Frustrating spins 1/2 on a 10-site fragment of the face-centred cubic lattice

All 10 sites have spin s = 1/2. H = Σ J Sᵢ·Sⱼ over 19 bonds:
J = 1 on 1–2, 1–3, 2–4, 3–4, 3–5, 3–6, 5–8, 6–8, 7–8, 7–9, 8–10, 9–10
J = x on 1–4, 4–5, 4–6, 5–6, 5–7, 6–7, 7–10
As x rises from 0, bound the first point x* at which the ground state's total spin changes.

Bounds are rounded outwards (lower ones down, upper ones up), and the intercepts and slopes of the states' lines are rounded up. Percentages come from the printed bounds.

Write H = A + xB. For x ≤ 0, Lieb–Mattis applies to the sublattices {1,4,5,6,7,10} and {2,3,8,9}, of spins 6×1/2 = 3 and 4×1/2 = 2, so S = 1. Let E be the lowest energy with S = 1, and F that of the other 5 sectors. Certified diagonalization (<0.1 s) gives, at x = 0:
S | multiplets | energy ≥ | slope ⟨B⟩ ≤
0 | 42 | −4.341 | 0.845
1 | 90 | −4.820 | 1.488
2 | 75 | −3.603 | 1.633
3 | 35 | −2.233 | 1.678
4 | 9 | 0.145 | 1.718
The one sector left out has energy ≥ 2.999.

Split B into solvable pieces, with S(…) summing spins:
  0.5 S₄·S(1,5) ≥ −0.5×(1/2)×(1 + 1) = −0.5; likewise S₄·S(1,6), S₇·S(5,10) and S₇·S(6,10)
  0.25 S(4,5,6)² ≥ 0.25×(1/2)×(3/2) = 0.1875; likewise S(5,6,7)²
Pairs in several pieces get their full J: 2×0.5 = 1 on 1–4, 4–5, 5–6 (and pairs equivalent by symmetry). Subtract the squares' s(s+1) terms, 1.5×0.75 = 1.125. So B ≥ −4×0.5 + 2×0.1875 − 1.125 = −2.75. By Weyl, F ≥ −4.341 − 2.75x while E's state at x = 0 gives E ≤ −4.819 + 1.488x, so x* ≥ 0.478/4.238 ≥ 0.112.

E and F are concave, so they lie above their chords and below their states' lines ⟨A⟩ + x⟨B⟩. The spin holds while one of E's lines is under F's chords, and has changed once one of F's lines is under E's chords. A coarse scan first finds the spin changed at x = 1, so start there.
x = 1: E ≥ −4.317 with line −2.594 − 1.721x, and F ≥ −4.431 (S = 0) with line −2.9 − 1.529x.
  −4.819 + 1.488x minus F's chord is −0.478 at 0 and 1.1 at 1, so x* ≥ 1×0.478/1.578 ≥ 0.30.
  −2.9 − 1.529x minus E's chord is 1.92 at 0 and −0.112 at 1, so x* ≤ 1×1.92/2.032 ≤ 0.95.
x = 0.5: E ≥ −4.159 with line −4.646 + 0.977x, and F ≥ −4.126 (S = 0) with line −3.999 − 0.249x.
  [0, 0.5] is safe: at worst, at 0.5, −4.157 < −4.126.
  −4.646 + 0.977x minus F's chord is −0.0315 at 0.5 and 0.762 at 1, so x* ≥ 0.5 + 0.5×0.0315/0.7935 ≥ 0.51.
  −2.9 − 1.529x minus E's chord is 0.4945 at 0.5 and −0.112 at 1, so x* ≤ 0.5 + 0.5×0.4945/0.6065 ≤ 0.91.
x = 0.7: E ≥ −4.045 with line −4.073 + 0.042x, and F ≥ −4.176 (S = 0) with line −3.999 − 0.249x.
  −4.646 + 0.977x minus F's chord is −0.0315 at 0.5 and 0.2139 at 0.7, so x* ≥ 0.5 + 0.2×0.0315/0.2454 ≥ 0.525.
  −3.999 − 0.249x minus E's chord is 0.0355 at 0.5 and −0.1283 at 0.7, so x* ≤ 0.5 + 0.2×0.0355/0.1638 ≤ 0.544.
x = 0.53: E ≥ −4.1309 with line −4.5995 + 0.8844x, and F ≥ −4.1326 (S = 0) with line −3.9999 − 0.2499x.
  −4.5995 + 0.8844x minus F's chord is −0.0313 at 0.5 and 0.001832 at 0.53, so x* ≥ 0.5 + 0.03×0.0313/0.033132 ≥ 0.5283.
  −3.9999 − 0.2499x minus E's chord is 0.03415 at 0.5 and −0.001447 at 0.53, so x* ≤ 0.5 + 0.03×0.03415/0.035597 ≤ 0.5288.

So 0.5283 ≤ x* ≤ 0.5288. The width is 0.095% of the lower end, and Weyl's bound reached 21% of that end. To first order in x, S = 0 would cross at (−4.341 + 4.82)/(1.488 − 0.845) ≈ 0.745. Classical spins start to cant near 0.360. Further diagonalization finds a ground state with S = 0 at x = 0.53, 1, 1.5 and 2; S = 1 at x = 3, 5 and 10.